# Anderson's bound from overlapping clusters, with boundary terms: one C–C π bond and one C–H σ bond of cis-hex-3-ene-1,5-diyne

cis-hex-3-ene-1,5-diyne (C₆H₄, SMILES C#C/C=C\C#C, with its heavy atoms numbered from the left). Bond lengths in Å: C3–C4 1.34; C4–H9 1.08. We keep 4 electrons in 4 atom-centred combinations of RHF/6-31G orbitals, and freeze the other 36. They are 1 = sp(C4→H9), 2 = s(H9), 3 = p(C3), 4 = p(C4). Only the Coulomb integrals (pp|qq) and the larger exchange integrals (pq|pq) are kept, and the mean field of the others is included in h.

H = Σ h_pq E_pq + ½ Σ (pq|rs) (E_pq E_rs − δ_qr E_ps), where E_pq = a†_p↑ a_q↑ + a†_p↓ a_q↓. It is defined by these rounded integrals, in units of 10 millihartree, with h_pq = h_qp and (pq|rs) = (qp|rs) = (rs|pq). Any others are zero.
h11 = −191, h22 = −145, h33 = −125, h44 = −167, h12 = −42, h34 = −17
(11|11) = 82, (11|22) = 50, (11|33) = 31, (11|44) = 60, (22|22) = 82, (22|33) = 23, (22|44) = 37, (33|33) = 59, (33|44) = 33, (44|44) = 59
(14|14) = 7

Proved bounds are rounded outwards, and the gaps between them come from the printed numbers. Means, estimates and other approximate numbers below are rounded one at a time, so a list of them can miss its exact total in the last digit, and one that shows as zero may just be small. The bounds and gains that are used to compare choices come from unrounded coefficients, so a proof with rounded ones can differ from them. Choices that are combined are tuned again together, so their gains do not simply add.

The aim is to bound the lowest energy E of 4 electrons from below. If H is a sum of terms H_c on small clusters, and each has the lowest level e_c, then every H_c − e_c is a sum of squares, and E ≥ Σ e_c. Let z1 = E_11 − 1 be the excess of electrons in orbital 1, S1 its spin, T12 = E_12 + E_21 a hop and P12 = (E_12² + E_21²)/2 a pair hop, and so on.

## A trial state

For an upper bound use a Gutzwiller state ψ. Start from the determinant with these molecular orbitals, given as unnormalized combinations of orbitals 1 to 4:
two electrons in each of (20, 17, 0, 0) and (0, 0, 1, 1)
Expand it in occupations of the original orbitals, and multiply each term by g_p for every doubly occupied p, with g = (0.85, 0.85, 0.7, 0.7).
Summing exactly over its determinants gives ⟨z⟩ ≈ (0.14, −0.14, 0.00, 0.00) and E ≤ −491.74.

## Making H short-ranged

Choose a few clusters so that every hop and exchange integral lies in one, preferring those whose couplings are strong and share an orbital: A = {1, 2, 4} and B = {1, 3, 4}. We allow at most four clusters of three orbitals, and stop sooner if an extra one would add little in that respect.
In terms of the z, H has the constant −397.5, the linear terms −12.5 z1 + 6 z2 − 8.5 z3 − 11 z4, and the repulsion ½ Σ J_pq z_p z_q, with J_pq = (pp|qq) − ½ (pq|pq) for p ≠ q and J_pp = (pp|pp). An exchange integral also contributes (pq|pq)(P_pq − 2 S_p·S_q). The repulsion reaches beyond the clusters, so split it into a part that fits inside them and a long-ranged part W(z) that is a sum of squares when the charges add up to zero. The more is kept inside, the less is lost with W. Tuned numerically for clusters that share each term equally, and rounded, the part inside is
2.2 z1² + 21.5 z2² + 14.9 z3² − 0.1 z4² − 8.2 z1 z2 − 10.5 z1 z3 − z2 z4 − 11.1 z3 z4
Exact elimination shows that the rest, W, is nonnegative for charges that add up to zero. So W(z − m) ≥ 0 for m = (0.1, −0.1, 0, 0), which is near ⟨z⟩ and has the same sum as z. Dropping that square leaves W(z) − W(z − m), which has at most a constant and terms that are linear in z. Since Σ z = 0, we can also take a tuned chemical potential μ = −8.8 from every linear term and put it in the constant, which matters because the number of electrons in a cluster is not fixed. Then
H ≥ −397.501 − 1.76 z1 + 16.72 z2 + 2.15 z3 − 0.35 z4 + 2.2 z1² + 21.5 z2² + 14.9 z3² − 0.1 z4² − 8.2 z1 z2 − 10.5 z1 z3 − z2 z4 − 11.1 z3 z4 − 42 T12 − 14 S1·S4 + 7 P14 − 17 T34

## Equal shares

Divide each term about equally among the clusters that contain it:
HA = −0.9 z1 + 16.72 z2 − 0.2 z4 + 1.1 z1² + 21.5 z2² − 0.1 z4² − 8.2 z1 z2 − 42 T12 − 7 S1·S4 + 3.5 P14 − z2 z4
HB = −0.86 z1 + 2.15 z3 − 0.15 z4 + 1.1 z1² + 14.9 z3² − 10.5 z1 z3 − 7 S1·S4 + 3.5 P14 − 11.1 z3 z4 − 17 T34

| cluster | lowest level, rounded down, with its three best numbers of electrons |
| --- | --- |
| A | −71.36 with 2 (singlet); −71.34 with 3 (doublet); −71.44 with 4 (singlet) |
| B | −22.61 with 2 (singlet); −23.67 with 3 (doublet); −23.67 with 4 (singlet) |

So E ≥ −397.501 − 71.44 − 23.67 = −492.611.

## Where the clusters disagree

The bound can be low because we dropped a square, or because the separate ground states of the clusters fail to fit together into one state of all the electrons. To fit, they must at least agree about the orbitals that they share. We compare seven types of operator on those orbitals: charges, squared charges, products of charges, hops, spin couplings, pair hops and hops times charges, by which we mean (z_p + z_q) T_pq. Here are the means in those ground states, for up to three operators of each type, on which they differ most.

| operator | in each cluster | in ψ |
| --- | --- | --- |
| z1 | 0.13 in A, 1.00 in B | 0.14 |
| z4 | 1.00 in A, −0.11 in B | 0.00 |
| z1² | 0.42 in A, 1.00 in B | 0.43 |
| z4² | 1.00 in A, 0.34 in B | 0.33 |
| z1 z4 | 0.13 in A, −0.11 in B | 0.00 |
| P14 | −0.01 in A, −0.04 in B | 0.00 |

Adding x times an operator to one cluster and taking it from another leaves the sum unchanged. To first order it raises the bound by x times the difference of the means, so it should be added where its mean is larger. But that holds only until another level of a cluster becomes its lowest, which can be almost at once, as tuning μ tends to leave two levels nearly tied. So the means are only a guide. Even operators that aren't in H can be moved.

Here is the bound when some types of operator may be moved in the best way, with μ and the split of the repulsion tuned again each time (computed, not proved). With exactly equal shares it is about −492.44, and all the types together would give about −492.06. To find which of them matter, add them one at a time, best first. Stop at four, or once all the rest would gain less than 1 millihartree or 8% of the remaining gap to the upper bound. Besides rounding, two things can make a proof fall short of these bounds: its tuning favours small coefficients, and leaves W a safety margin.

Alone: charges, −492.10; squared charges, −492.44; products of charges, −492.44; hops, −492.44; spin couplings, −492.40; pair hops, −492.44; hops times charges, −492.44. Take the charges.

## A second bound

Tuned again for that choice, and rounded, the part inside is
−0.2 z1² + 11.5 z2² + 22.3 z3² + 0.4 z4² − 20.6 z1 z2 − 3.7 z1 z3 − 7.8 z2 z4 − 3.2 z3 z4
Exact elimination shows that the new W is also nonnegative for charges that add up to zero. With the same m, and μ = −7.5,
H ≥ −397.501 − 3.82 z1 + 14.66 z2 + 0.17 z3 − 2.33 z4 − 0.2 z1² + 11.5 z2² + 22.3 z3² + 0.4 z4² − 20.6 z1 z2 − 3.7 z1 z3 − 7.8 z2 z4 − 3.2 z3 z4 − 42 T12 − 14 S1·S4 + 7 P14 − 17 T34

Letting the charges move, and rounding, gives
HA = −3.8 z1 + 14.66 z2 − 1.2 z4 − 0.1 z1² + 11.5 z2² + 0.2 z4² − 20.6 z1 z2 − 42 T12 − 7 S1·S4 + 3.5 P14 − 7.8 z2 z4
HB = −0.02 z1 + 0.17 z3 − 1.13 z4 − 0.1 z1² + 22.3 z3² + 0.2 z4² − 3.7 z1 z3 − 7 S1·S4 + 3.5 P14 − 3.2 z3 z4 − 17 T34

| cluster | lowest level, rounded down, with its three best numbers of electrons |
| --- | --- |
| A | −70.93 with 2 (singlet); −70.95 with 3 (doublet); −70.99 with 4 (singlet) |
| B | −23.8 with 2 (singlet); −23.74 with 3 (doublet); −23.71 with 4 (singlet) |

So E ≥ −397.501 − 70.99 − 23.8 = −492.291.

The lower bound is at most 0.56 below the upper bound. Evaluating each nonnegative part in ψ shows where that slack lies.

| part | slack |
| --- | --- |
| the dropped square W(z − m) | 0.07 |
| cluster A, above its lowest level | 0.22 |
| cluster B, above its lowest level | 0.26 |
| rounding of the total and of the rows above | 0.01 |

## Result

So, rounding outwards, −492.30 ≤ E ≤ −491.74 is proved for this Hamiltonian. The window is 0.56 wide (about 5.6 millihartree). Diagonalizing in floating point gives E ≈ −492.06, which isn't part of the proof.

# The same method for 6 electrons in 5 orbitals of [H₃C···H···SH]⁻ with H1 1.31 Å from C and 1.56 Å from S

The reacting complex [H₃C···H···SH]⁻, with H1 1.31 Å from C and 1.56 Å from S, in a straight line. Bond lengths in Å: C–H4 1.08. We keep 6 electrons in 5 atom-centred combinations of RHF/cc-pVDZ orbitals, and freeze the other 22. They are 1 = sp(C→H4), 2 = s(H4), 3 = s(H1), 4 = sp(S→H1), 5 = sp(C→H1). Only the Coulomb integrals (pp|qq) and the larger exchange integrals (pq|pq) are kept, and the mean field of the others is included in h. Off-diagonal elements of h that are smaller than 30 millihartree are dropped.

H = Σ h_pq E_pq + ½ Σ (pq|rs) (E_pq E_rs − δ_qr E_ps), where E_pq = a†_p↑ a_q↑ + a†_p↓ a_q↓. It is defined by these rounded integrals, in units of 10 millihartree, with h_pq = h_qp and (pq|rs) = (qp|rs) = (rs|pq). Any others are zero.
h11 = −217, h22 = −168, h33 = −201, h44 = −165, h55 = −220, h12 = −40, h13 = −3, h15 = −5, h23 = −4, h25 = −5, h34 = −28, h35 = −31, h45 = 4
(11|11) = 78, (11|22) = 49, (11|33) = 35, (11|44) = 20, (11|55) = 61, (22|22) = 79, (22|33) = 25, (22|44) = 17, (22|55) = 37, (33|33) = 86, (33|44) = 41, (33|55) = 46, (44|44) = 57, (44|55) = 24, (55|55) = 71
(15|15) = 6

The aim is to bound the lowest energy E of 6 electrons from below.

## A trial state

For an upper bound use a Gutzwiller state ψ. Start from the determinant with these molecular orbitals, given as unnormalized combinations of orbitals 1 to 5:
two electrons in each of (50, 39, 0, 0, 0), (0, 0, 16, 50, −7) and (0, 0, 27, −2, 50)
Expand it in occupations of the original orbitals, and multiply each term by g_p for every doubly occupied p, with g = (0.7, 1, 0.9, 0.8, 0.7).
Summing exactly over its determinants gives ⟨z⟩ ≈ (0.06, −0.06, −0.17, 0.75, 0.43) and E ≤ −762.59.

## Making H short-ranged

Choose a few clusters so that every hop and exchange integral lies in one, preferring those whose couplings are strong and share an orbital: A = {1, 2, 3, 5} and B = {2, 3, 4, 5}. We allow at most three clusters of four orbitals, and stop sooner if an extra one would add little in that respect.
In terms of the z, H has the constant −619, the linear terms −16 z1 − 0.5 z2 − 11 z3 − 34.5 z4 − 19.5 z5, and the repulsion ½ Σ J_pq z_p z_q, with J_pq = (pp|qq) − ½ (pq|pq) for p ≠ q and J_pp = (pp|pp). An exchange integral also contributes (pq|pq)(P_pq − 2 S_p·S_q). The repulsion reaches beyond the clusters, so split it into a part that fits inside them and a long-ranged part W(z) that is a sum of squares when the charges add up to zero. Tuned numerically for clusters that share each term equally, and rounded, the part inside is
−0.6 z1² + 3.4 z2² + 26.7 z3² + 45.2 z4² + 38.4 z5² − 26.6 z1 z2 − 17.5 z1 z3 + 23.3 z1 z5 − 23.4 z2 z3 + z2 z4 + 6.2 z2 z5 + 41.6 z3 z4 + 32.9 z3 z5 + 43.8 z4 z5
Exact elimination shows that the rest, W, is nonnegative for charges that add up to zero. So W(z − m) ≥ 0 for m = (0.1, −0.1, −0.2, 0.8, 0.4), which is near ⟨z⟩ and has the same sum as z. Dropping that square leaves W(z) − W(z − m), which has at most a constant and terms that are linear in z. Since Σ z = 1, we can also take a tuned chemical potential μ = 26.8 from every linear term and put it in the constant, which matters because the number of electrons in a cluster is not fixed. Then
H ≥ −574.807 − 23.06 z1 − 11.52 z2 − 39.15 z3 − 95.42 z4 − 66.69 z5 − 0.6 z1² + 3.4 z2² + 26.7 z3² + 45.2 z4² + 38.4 z5² − 26.6 z1 z2 − 17.5 z1 z3 + 23.3 z1 z5 − 23.4 z2 z3 + z2 z4 + 6.2 z2 z5 + 41.6 z3 z4 + 32.9 z3 z5 + 43.8 z4 z5 − 40 T12 − 3 T13 − 5 T15 − 12 S1·S5 + 6 P15 − 4 T23 − 5 T25 − 28 T34 − 31 T35 + 4 T45

## Equal shares

Divide each term about equally among the clusters that contain it:
HA = −23.06 z1 − 5.8 z2 − 19.6 z3 − 33.3 z5 − 0.6 z1² + 1.7 z2² + 13.3 z3² + 19.2 z5² − 26.6 z1 z2 − 40 T12 − 17.5 z1 z3 − 3 T13 + 23.3 z1 z5 − 5 T15 − 12 S1·S5 + 6 P15 − 11.7 z2 z3 − 2 T23 + 3.1 z2 z5 − 2.5 T25 + 16.4 z3 z5 − 15.5 T35
HB = −5.72 z2 − 19.55 z3 − 95.42 z4 − 33.39 z5 + 1.7 z2² + 13.4 z3² + 45.2 z4² + 19.2 z5² − 11.7 z2 z3 − 2 T23 + z2 z4 + 3.1 z2 z5 − 2.5 T25 + 41.6 z3 z4 − 28 T34 + 16.5 z3 z5 − 15.5 T35 + 43.8 z4 z5 + 4 T45

| cluster | lowest level, rounded down, with its three best numbers of electrons |
| --- | --- |
| A | −94.64 with 4 (singlet); −94.71 with 6 (singlet); −94.65 with 7 (doublet) |
| B | −96.95 with 4 (singlet); −96.81 with 5 (doublet); −96.75 with 6 (singlet) |

So E ≥ −574.807 − 94.71 − 96.95 = −766.467.

## Where the clusters disagree

The bound can be low because we dropped a square, or because the separate ground states of the clusters fail to fit together into one state of all the electrons. Here are the means in those ground states, for up to three operators of each type, on which they differ most.

| operator | in each cluster | in ψ |
| --- | --- | --- |
| z2 | 0.99 in A, −0.81 in B | −0.06 |
| z3 | 0.70 in A, −0.45 in B | −0.17 |
| z5 | −0.68 in A, 0.51 in B | 0.43 |
| z2² | 1.00 in A, 0.81 in B | 0.41 |
| z3² | 0.73 in A, 0.58 in B | 0.45 |
| z5² | 0.73 in A, 0.60 in B | 0.53 |
| z2 z3 | 0.70 in A, 0.33 in B | 0.01 |
| T23 | 0.02 in A, 0.44 in B | 0.00 |
| (z2 + z3) T23 | 0.01 in A, −0.32 in B | 0.00 |
| z2 z5 | −0.68 in A, −0.54 in B | −0.02 |
| T25 | −0.05 in A, 1.05 in B | 0.00 |
| S2·S5 | 0.00 in A, −0.12 in B | 0.00 |
| P25 | −0.05 in A, 0.05 in B | 0.00 |
| (z2 + z5) T25 | −0.01 in A, −0.17 in B | 0.00 |
| z3 z5 | −0.71 in A, −0.40 in B | −0.35 |
| T35 | 1.40 in A, 1.23 in B | 1.61 |
| S3·S5 | −0.20 in A, −0.16 in B | −0.30 |
| P35 | 0.19 in A, 0.15 in B | 0.25 |

Here is the bound when some types of operator may be moved in the best way, with μ and the split of the repulsion tuned again each time (computed, not proved). With exactly equal shares it is about −766.15, and all the types together would give about −762.89.

Alone: charges, −764.24; squared charges, −765.41; products of charges, −765.63; hops, −764.46; spin couplings, −765.21; pair hops, −765.87; hops times charges, −765.81. Take the charges.

Adding next: squared charges, −763.45; products of charges, −763.73; hops, −763.52; spin couplings, −764.12; pair hops, −764.20; hops times charges, −764.07. Take the squared charges.

Adding next: products of charges, −763.35; hops, −762.91; spin couplings, −763.42; pair hops, −763.35; hops times charges, −763.37. Take the hops.

## A second bound

Tuned again for that choice, and rounded, the part inside is
11.5 z1² + 18 z2² + 23.8 z3² + 22.8 z4² + 0.7 z5² + 1.7 z1 z3 + 8.9 z1 z5 − 2.3 z2 z3 + 3 z2 z4 − 6.1 z2 z5 + 16.2 z3 z4 − 7.8 z3 z5 − 16.4 z4 z5
Exact elimination shows that the new W is also nonnegative for charges that add up to zero. With the same m, and μ = 35.5,
H ≥ −598.74 − 21.92 z1 − 12.42 z2 − 12.22 z3 − 49.08 z4 − 5 z5 + 11.5 z1² + 18 z2² + 23.8 z3² + 22.8 z4² + 0.7 z5² + 1.7 z1 z3 + 8.9 z1 z5 − 2.3 z2 z3 + 3 z2 z4 − 6.1 z2 z5 + 16.2 z3 z4 − 7.8 z3 z5 − 16.4 z4 z5 − 40 T12 − 3 T13 − 5 T15 − 12 S1·S5 + 6 P15 − 4 T23 − 5 T25 − 28 T34 − 31 T35 + 4 T45

Letting the charges, squared charges and hops move, and rounding, gives
HA = −21.92 z1 − 11.3 z2 − 6.1 z3 − 20.9 z5 + 11.5 z1² + 17.9 z2² + 1.1 z3² + 6.8 z5² − 40 T12 + 1.7 z1 z3 − 3 T13 + 8.9 z1 z5 − 5 T15 − 12 S1·S5 + 6 P15 − 1.1 z2 z3 − 3.9 T23 − 3 z2 z5 − 4.9 T25 − 3.9 z3 z5 − 12.6 T35
HB = −1.12 z2 − 6.12 z3 − 49.08 z4 + 15.9 z5 + 0.1 z2² + 22.7 z3² + 22.8 z4² − 6.1 z5² − 1.2 z2 z3 − 0.1 T23 + 3 z2 z4 − 3.1 z2 z5 − 0.1 T25 + 16.2 z3 z4 − 28 T34 − 3.9 z3 z5 − 18.4 T35 − 16.4 z4 z5 + 4 T45

| cluster | lowest level, rounded down, with its three best numbers of electrons |
| --- | --- |
| A | −89.76 with 4 (singlet); −89.8 with 5 (doublet); −89.83 with 6 (singlet) |
| B | −74.52 with 2 (singlet); −74.52 with 5 (doublet); −74.58 with 6 (singlet) |

So E ≥ −598.74 − 89.83 − 74.58 = −763.15.

The lower bound is at most 0.56 below the upper bound.

| part | slack |
| --- | --- |
| the dropped square W(z − m) | 0.08 |
| cluster A, above its lowest level | 0.34 |
| cluster B, above its lowest level | 0.14 |

## Result

So −763.15 ≤ E ≤ −762.59 is proved for this Hamiltonian. The window is 0.56 wide (about 5.6 millihartree). Diagonalizing in floating point gives E ≈ −762.89, which isn't part of the proof.

# The same method for 6 electrons in 5 orbitals of [H₃C···H···SH]⁻ with H1 1.78 Å from C and 1.37 Å from S

The reacting complex [H₃C···H···SH]⁻, with H1 1.78 Å from C and 1.37 Å from S, in a straight line. Bond lengths in Å: C–H4 1.08. We keep 6 electrons in 5 atom-centred combinations of RHF/cc-pVDZ orbitals, and freeze the other 22. They are 1 = sp(C→H4), 2 = s(H4), 3 = s(H1), 4 = sp(S→H1), 5 = sp(C). Only the Coulomb integrals (pp|qq) and the larger exchange integrals (pq|pq) are kept, and the mean field of the others is included in h. Off-diagonal elements of h that are smaller than 30 millihartree are dropped.

H = Σ h_pq E_pq + ½ Σ (pq|rs) (E_pq E_rs − δ_qr E_ps), where E_pq = a†_p↑ a_q↑ + a†_p↓ a_q↓. It is defined by these rounded integrals, in units of 10 millihartree, with h_pq = h_qp and (pq|rs) = (qp|rs) = (rs|pq). Any others are zero.
h11 = −206, h22 = −163, h33 = −188, h44 = −160, h55 = −203, h12 = −40, h15 = −5, h23 = −3, h25 = −5, h34 = −33, h35 = −17, h45 = 5
(11|11) = 78, (11|22) = 49, (11|33) = 28, (11|44) = 18, (11|55) = 56, (22|22) = 78, (22|33) = 22, (22|44) = 15, (22|55) = 35, (33|33) = 81, (33|44) = 44, (33|55) = 36, (44|44) = 61, (44|55) = 22, (55|55) = 61
(15|15) = 5

The aim is to bound the lowest energy E of 6 electrons from below.

## A trial state

For an upper bound use a Gutzwiller state ψ. Start from the determinant with these molecular orbitals, given as unnormalized combinations of orbitals 1 to 5:
two electrons in each of (50, 45, −1, 0, 0), (0, 0, 31, 50, −3) and (0, 0, 7, −3, 25)
Expand it in occupations of the original orbitals, and multiply each term by g_p for every doubly occupied p, with g = (0.75, 0.9, 0.9, 0.8, 0.65).
Summing exactly over its determinants gives ⟨z⟩ ≈ (0.01, −0.01, −0.13, 0.41, 0.72) and E ≤ −731.28.

## Making H short-ranged

Choose a few clusters so that every hop and exchange integral lies in one, preferring those whose couplings are strong and share an orbital: A = {1, 2, 3, 5} and B = {2, 3, 4, 5}. We allow at most three clusters of four orbitals, and stop sooner if an extra one would add little in that respect.
In terms of the z, H has the constant −597.5, the linear terms −18.5 z1 − 3 z2 − 17.5 z3 − 30.5 z4 − 26 z5, and the repulsion ½ Σ J_pq z_p z_q, with J_pq = (pp|qq) − ½ (pq|pq) for p ≠ q and J_pp = (pp|pp). An exchange integral also contributes (pq|pq)(P_pq − 2 S_p·S_q). The repulsion reaches beyond the clusters, so split it into a part that fits inside them and a long-ranged part W(z) that is a sum of squares when the charges add up to zero. Tuned numerically for clusters that share each term equally, and rounded, the part inside is
0.6 z1² + 2.1 z2² + 1.9 z3² + 22.7 z4² + 22 z5² − 26.2 z1 z2 − 18.5 z1 z3 + 21.3 z1 z5 − 22.2 z2 z3 − 0.7 z2 z4 + 4.9 z2 z5 − 2.3 z3 z4 − 8.2 z3 z5 + 8 z4 z5
Exact elimination shows that the rest, W, is nonnegative for charges that add up to zero. So W(z − m) ≥ 0 for m = (0, 0, −0.1, 0.4, 0.7), which is near ⟨z⟩ and has the same sum as z. Dropping that square leaves W(z) − W(z − m), which has at most a constant and terms that are linear in z. Since Σ z = 1, we can also take a tuned chemical potential μ = 28.4 from every linear term and put it in the constant, which matters because the number of electrons in a cluster is not fixed. Then
H ≥ −573.873 − 21.81 z1 − 8.47 z2 − 4.16 z3 − 47.49 z4 − 41.32 z5 + 0.6 z1² + 2.1 z2² + 1.9 z3² + 22.7 z4² + 22 z5² − 26.2 z1 z2 − 18.5 z1 z3 + 21.3 z1 z5 − 22.2 z2 z3 − 0.7 z2 z4 + 4.9 z2 z5 − 2.3 z3 z4 − 8.2 z3 z5 + 8 z4 z5 − 40 T12 − 5 T15 − 10 S1·S5 + 5 P15 − 3 T23 − 5 T25 − 33 T34 − 17 T35 + 5 T45

## Equal shares

Divide each term about equally among the clusters that contain it:
HA = −21.81 z1 − 4.2 z2 − 2.1 z3 − 20.7 z5 + 0.6 z1² + 1.1 z2² + 0.9 z3² + 11 z5² − 26.2 z1 z2 − 40 T12 − 18.5 z1 z3 + 21.3 z1 z5 − 5 T15 − 10 S1·S5 + 5 P15 − 11.1 z2 z3 − 1.5 T23 + 2.5 z2 z5 − 2.5 T25 − 4.1 z3 z5 − 8.5 T35
HB = −4.27 z2 − 2.06 z3 − 47.49 z4 − 20.62 z5 + z2² + z3² + 22.7 z4² + 11 z5² − 11.1 z2 z3 − 1.5 T23 − 0.7 z2 z4 + 2.4 z2 z5 − 2.5 T25 − 2.3 z3 z4 − 33 T34 − 4.1 z3 z5 − 8.5 T35 + 8 z4 z5 + 5 T45

| cluster | lowest level, rounded down, with its three best numbers of electrons |
| --- | --- |
| A | −83.39 with 5 (doublet); −83.44 with 6 (singlet); −83.37 with 7 (doublet) |
| B | −77.43 with 4 (singlet); −77.44 with 5 (doublet); −77.58 with 6 (singlet) |

So E ≥ −573.873 − 83.44 − 77.58 = −734.893.

## Where the clusters disagree

The bound can be low because we dropped a square, or because the separate ground states of the clusters fail to fit together into one state of all the electrons. Here are the means in those ground states, for up to three operators of each type, on which they differ most.

| operator | in each cluster | in ψ |
| --- | --- | --- |
| z2 | 0.02 in A, 1.00 in B | −0.01 |
| z3 | 0.99 in A, 0.00 in B | −0.13 |
| z5 | 0.88 in A, 0.62 in B | 0.72 |
| z2² | 0.44 in A, 1.00 in B | 0.40 |
| z3² | 0.99 in A, 0.44 in B | 0.45 |
| z5² | 0.96 in A, 0.65 in B | 0.73 |
| T23 | 0.14 in A, −0.01 in B | −0.02 |
| (z2 + z3) T23 | 0.06 in A, 0.00 in B | 0.00 |
| z2 z5 | −0.07 in A, 0.62 in B | −0.01 |
| T25 | −0.22 in A, 0.00 in B | 0.01 |
| P25 | −0.18 in A, 0.00 in B | 0.00 |
| (z2 + z5) T25 | −0.11 in A, 0.01 in B | 0.00 |
| z3 z5 | 0.88 in A, −0.17 in B | −0.24 |
| T35 | 0.07 in A, 1.22 in B | 1.12 |
| S3·S5 | 0.00 in A, −0.16 in B | −0.13 |
| P35 | 0.00 in A, 0.13 in B | 0.10 |
| (z3 + z5) T35 | 0.03 in A, 0.43 in B | 0.37 |

Here is the bound when some types of operator may be moved in the best way, with μ and the split of the repulsion tuned again each time (computed, not proved). With exactly equal shares it is about −734.64, and all the types together would give about −731.55.

Alone: charges, −733.25; squared charges, −734.14; products of charges, −734.30; hops, −733.30; spin couplings, −733.82; pair hops, −734.51; hops times charges, −734.18. Take the charges.

Adding next: squared charges, −732.03; products of charges, −732.62; hops, −732.51; spin couplings, −732.94; pair hops, −733.17; hops times charges, −733.05. Take the squared charges.

Adding next: products of charges, −731.94; hops, −731.58; spin couplings, −732.02; pair hops, −731.96; hops times charges, −731.90. Take the hops.

## A second bound

Tuned again for that choice, and rounded, the part inside is
13 z1² + 16 z2² + 31.8 z3² + 31.8 z4² + 2.7 z5² + 6.2 z1 z5 − 3 z2 z3 − 9.3 z2 z5 + 36.7 z3 z4 − 0.4 z3 z5 − 4.4 z4 z5
Exact elimination shows that the new W is also nonnegative for charges that add up to zero. With the same m, and μ = 25.3,
H ≥ −590.253 − 6.29 z1 + 6.21 z2 − 16.14 z3 − 39.09 z4 − 5.46 z5 + 13 z1² + 16 z2² + 31.8 z3² + 31.8 z4² + 2.7 z5² + 6.2 z1 z5 − 3 z2 z3 − 9.3 z2 z5 + 36.7 z3 z4 − 0.4 z3 z5 − 4.4 z4 z5 − 40 T12 − 5 T15 − 10 S1·S5 + 5 P15 − 3 T23 − 5 T25 − 33 T34 − 17 T35 + 5 T45

Letting the charges, squared charges and hops move, and rounding, gives
HA = −6.29 z1 + 3.1 z2 − 0.2 z3 − 4.3 z5 + 13 z1² + 15.9 z2² + 0.1 z3² + 1.4 z5² − 40 T12 + 6.2 z1 z5 − 5 T15 − 10 S1·S5 + 5 P15 − 1.5 z2 z3 − 3 T23 − 4.7 z2 z5 − 4.7 T25 − 0.2 z3 z5 − 1.2 T35
HB = 3.11 z2 − 15.94 z3 − 39.09 z4 − 1.16 z5 + 0.1 z2² + 31.7 z3² + 31.8 z4² + 1.3 z5² − 1.5 z2 z3 − 4.6 z2 z5 − 0.3 T25 + 36.7 z3 z4 − 33 T34 − 0.2 z3 z5 − 15.8 T35 − 4.4 z4 z5 + 5 T45

| cluster | lowest level, rounded down, with its three best numbers of electrons |
| --- | --- |
| A | −70.47 with 4 (singlet); −70.44 with 5 (doublet); −70.37 with 6 (singlet) |
| B | −71.02 with 4 (singlet); −71 with 5 (doublet); −70.93 with 6 (singlet) |

So E ≥ −590.253 − 70.47 − 71.02 = −731.743.

The lower bound is at most 0.47 below the upper bound.

| part | slack |
| --- | --- |
| the dropped square W(z − m) | 0.05 |
| cluster A, above its lowest level | 0.32 |
| cluster B, above its lowest level | 0.09 |
| rounding of the total and of the rows above | 0.01 |

## Result

So, rounding outwards, −731.75 ≤ E ≤ −731.28 is proved for this Hamiltonian. The window is 0.47 wide (about 4.7 millihartree). Diagonalizing in floating point gives E ≈ −731.53, which isn't part of the proof.

# The same method for 6 electrons in 5 orbitals of [H₃C···H···SH]⁻ with H1 2.37 Å from C and 1.33 Å from S

The reacting complex [H₃C···H···SH]⁻, with H1 2.37 Å from C and 1.33 Å from S, in a straight line. Bond lengths in Å: C–H4 1.08. We keep 6 electrons in 5 atom-centred combinations of RHF/cc-pVDZ orbitals, and freeze the other 22. They are 1 = sp(C→H4), 2 = s(H4), 3 = s(H1), 4 = sp(S→H1), 5 = sp(C). Only the Coulomb integrals (pp|qq) and the larger exchange integrals (pq|pq) are kept, and the mean field of the others is included in h. Off-diagonal elements of h that are smaller than 30 millihartree are dropped.

H = Σ h_pq E_pq + ½ Σ (pq|rs) (E_pq E_rs − δ_qr E_ps), where E_pq = a†_p↑ a_q↑ + a†_p↓ a_q↓. It is defined by these rounded integrals, in units of 10 millihartree, with h_pq = h_qp and (pq|rs) = (qp|rs) = (rs|pq). Any others are zero.
h11 = −195, h22 = −157, h33 = −168, h44 = −149, h55 = −186, h12 = −40, h15 = −5, h25 = −4, h34 = −33, h35 = −9, h45 = 5
(11|11) = 78, (11|22) = 49, (11|33) = 22, (11|44) = 15, (11|55) = 53, (22|22) = 78, (22|33) = 18, (22|44) = 13, (22|55) = 34, (33|33) = 79, (33|44) = 44, (33|55) = 28, (44|44) = 61, (44|55) = 18, (55|55) = 56
(15|15) = 5

The aim is to bound the lowest energy E of 6 electrons from below.

## A trial state

For an upper bound use a Gutzwiller state ψ. Start from the determinant with these molecular orbitals, given as unnormalized combinations of orbitals 1 to 5:
two electrons in each of (17, 20, 0, 0, 0), (0, 0, 3, 4, 0) and (0, 0, 3, −2, 20)
Expand it in occupations of the original orbitals, and multiply each term by g_p for every doubly occupied p, with g = (1, 0.7, 0.85, 0.85, 0.6).
Summing exactly over its determinants gives ⟨z⟩ ≈ (0.01, −0.01, −0.16, 0.29, 0.86) and E ≤ −691.87.

## Making H short-ranged

Choose a few clusters so that every hop and exchange integral lies in one, preferring those whose couplings are strong and share an orbital: A = {1, 2, 3, 5} and B = {1, 3, 4, 5}. We allow at most three clusters of four orbitals, and stop sooner if an extra one would add little in that respect.
In terms of the z, H has the constant −563.5, the linear terms −19.5 z1 − 4 z2 − 16.5 z3 − 28.5 z4 − 27.5 z5, and the repulsion ½ Σ J_pq z_p z_q, with J_pq = (pp|qq) − ½ (pq|pq) for p ≠ q and J_pp = (pp|pp). An exchange integral also contributes (pq|pq)(P_pq − 2 S_p·S_q). The repulsion reaches beyond the clusters, so split it into a part that fits inside them and a long-ranged part W(z) that is a sum of squares when the charges add up to zero. Tuned numerically for clusters that share each term equally, and rounded, the part inside is
6.2 z1² + 26 z2² + 2.5 z3² + 6.8 z4² + 23.8 z5² + 3.3 z1 z2 − 27.1 z1 z3 − 18.6 z1 z4 + 21.2 z1 z5 − 10.6 z2 z3 + 25 z2 z5 − 16.5 z3 z4 − 9.9 z3 z5 − 5.7 z4 z5
Exact elimination shows that the rest, W, is nonnegative for charges that add up to zero. So W(z − m) ≥ 0 for m = (0, 0, −0.2, 0.3, 0.9), which is near ⟨z⟩ and has the same sum as z. Dropping that square leaves W(z) − W(z − m), which has at most a constant and terms that are linear in z. Since Σ z = 1, we can also take a tuned chemical potential μ = 16.8 from every linear term and put it in the constant, which matters because the number of electrons in a cluster is not fixed. Then
H ≥ −549.662 − 9.67 z1 − 14.52 z2 + 4.16 z3 − 21.85 z4 − 37.21 z5 + 6.2 z1² + 26 z2² + 2.5 z3² + 6.8 z4² + 23.8 z5² + 3.3 z1 z2 − 27.1 z1 z3 − 18.6 z1 z4 + 21.2 z1 z5 − 10.6 z2 z3 + 25 z2 z5 − 16.5 z3 z4 − 9.9 z3 z5 − 5.7 z4 z5 − 40 T12 − 5 T15 − 10 S1·S5 + 5 P15 − 4 T25 − 33 T34 − 9 T35 + 5 T45

## Equal shares

Divide each term about equally among the clusters that contain it:
HA = −4.8 z1 − 14.52 z2 + 2.1 z3 − 18.6 z5 + 3.1 z1² + 26 z2² + 1.3 z3² + 11.9 z5² + 3.3 z1 z2 − 40 T12 − 13.6 z1 z3 + 10.6 z1 z5 − 2.5 T15 − 5 S1·S5 + 2.5 P15 − 10.6 z2 z3 + 25 z2 z5 − 4 T25 − 5 z3 z5 − 4.5 T35
HB = −4.87 z1 + 2.06 z3 − 21.85 z4 − 18.61 z5 + 3.1 z1² + 1.2 z3² + 6.8 z4² + 11.9 z5² − 13.5 z1 z3 − 18.6 z1 z4 + 10.6 z1 z5 − 2.5 T15 − 5 S1·S5 + 2.5 P15 − 16.5 z3 z4 − 33 T34 − 4.9 z3 z5 − 4.5 T35 − 5.7 z4 z5 + 5 T45

| cluster | lowest level, rounded down, with its three best numbers of electrons |
| --- | --- |
| A | −76.78 with 4 (singlet); −76.79 with 5 (doublet); −76.8 with 6 (singlet) |
| B | −68.9 with 5 (doublet); −68.94 with 6 (singlet); −68.87 with 8 (singlet) |

So E ≥ −549.662 − 76.8 − 68.94 = −695.402.

## Where the clusters disagree

The bound can be low because we dropped a square, or because the separate ground states of the clusters fail to fit together into one state of all the electrons. Here are the means in those ground states, for up to three operators of each type, on which they differ most.

| operator | in each cluster | in ψ |
| --- | --- | --- |
| z1 | 0.07 in A, 0.98 in B | 0.01 |
| z3 | 1.00 in A, 0.14 in B | −0.16 |
| z5 | 1.00 in A, 0.35 in B | 0.86 |
| z1² | 0.42 in A, 0.98 in B | 0.41 |
| z3² | 1.00 in A, 0.42 in B | 0.45 |
| z5² | 1.00 in A, 0.42 in B | 0.87 |
| z1 z3 | 0.07 in A, 0.13 in B | 0.00 |
| T13 | 0.01 in A, −0.21 in B | 0.00 |
| (z1 + z3) T13 | 0.01 in A, −0.11 in B | 0.00 |
| z1 z5 | 0.07 in A, 0.33 in B | 0.01 |
| T15 | −0.09 in A, 0.21 in B | 0.00 |
| (z1 + z5) T15 | −0.05 in A, 0.19 in B | 0.00 |
| z3 z5 | 1.00 in A, −0.13 in B | −0.21 |
| T35 | 0.00 in A, 1.38 in B | 0.78 |
| S3·S5 | 0.00 in A, −0.29 in B | −0.06 |
| P35 | 0.00 in A, 0.14 in B | 0.04 |
| (z3 + z5) T35 | 0.00 in A, 0.40 in B | 0.30 |

Here is the bound when some types of operator may be moved in the best way, with μ and the split of the repulsion tuned again each time (computed, not proved). With exactly equal shares it is about −695.22, and all the types together would give about −692.08.

Alone: charges, −693.85; squared charges, −694.86; products of charges, −694.17; hops, −694.29; spin couplings, −695.11; pair hops, −695.20; hops times charges, −694.32. Take the charges.

Adding next: squared charges, −692.39; products of charges, −692.64; hops, −693.23; spin couplings, −693.73; pair hops, −693.85; hops times charges, −693.34. Take the squared charges.

Adding next: products of charges, −692.31; hops, −692.09; spin couplings, −692.38; pair hops, −692.37; hops times charges, −692.19. Take the hops.

## A second bound

Tuned again for that choice, and rounded, the part inside is
10.8 z1² + 18.1 z2² + 35 z3² + 36.4 z4² + 3.8 z5² − 8.7 z1 z3 − 5.3 z1 z4 − 5.4 z2 z3 − 9.2 z2 z5 + 45.5 z3 z4 − 0.6 z3 z5 − 0.2 z4 z5
Exact elimination shows that the new W is also nonnegative for charges that add up to zero. With the same m, and μ = 32.7,
H ≥ −549.907 − 6.8 z1 + 1.4 z2 − 25.71 z3 − 48.06 z4 − 16.9 z5 + 10.8 z1² + 18.1 z2² + 35 z3² + 36.4 z4² + 3.8 z5² − 8.7 z1 z3 − 5.3 z1 z4 − 5.4 z2 z3 − 9.2 z2 z5 + 45.5 z3 z4 − 0.6 z3 z5 − 0.2 z4 z5 − 40 T12 − 5 T15 − 10 S1·S5 + 5 P15 − 4 T25 − 33 T34 − 9 T35 + 5 T45

Letting the charges, squared charges and hops move, and rounding, gives
HA = −7.6 z1 + 1.4 z2 − 4.7 z5 + 10.6 z1² + 18.1 z2² + 1.9 z5² − 40 T12 − 4.3 z1 z3 − 0.6 T13 − 4.5 T15 − 5 S1·S5 + 2.5 P15 − 5.4 z2 z3 − 9.2 z2 z5 − 4 T25 − 0.3 z3 z5 − 0.7 T35
HB = 0.8 z1 − 25.71 z3 − 48.06 z4 − 12.2 z5 + 0.2 z1² + 35 z3² + 36.4 z4² + 1.9 z5² − 4.4 z1 z3 + 0.6 T13 − 5.3 z1 z4 − 0.5 T15 − 5 S1·S5 + 2.5 P15 + 45.5 z3 z4 − 33 T34 − 0.3 z3 z5 − 8.3 T35 − 0.2 z4 z5 + 5 T45

| cluster | lowest level, rounded down, with its three best numbers of electrons |
| --- | --- |
| A | −69.94 with 4 (singlet); −69.97 with 5 (doublet); −70.08 with 6 (singlet) |
| B | −72.35 with 4 (singlet); −72.35 with 5 (doublet); −72.26 with 6 (singlet) |

So E ≥ −549.907 − 70.08 − 72.35 = −692.337.

The lower bound is at most 0.47 below the upper bound.

| part | slack |
| --- | --- |
| the dropped square W(z − m) | 0.09 |
| cluster A, above its lowest level | 0.25 |
| cluster B, above its lowest level | 0.13 |

## Result

So, rounding outwards, −692.34 ≤ E ≤ −691.87 is proved for this Hamiltonian. The window is 0.47 wide (about 4.7 millihartree). Diagonalizing in floating point gives E ≈ −692.08, which isn't part of the proof.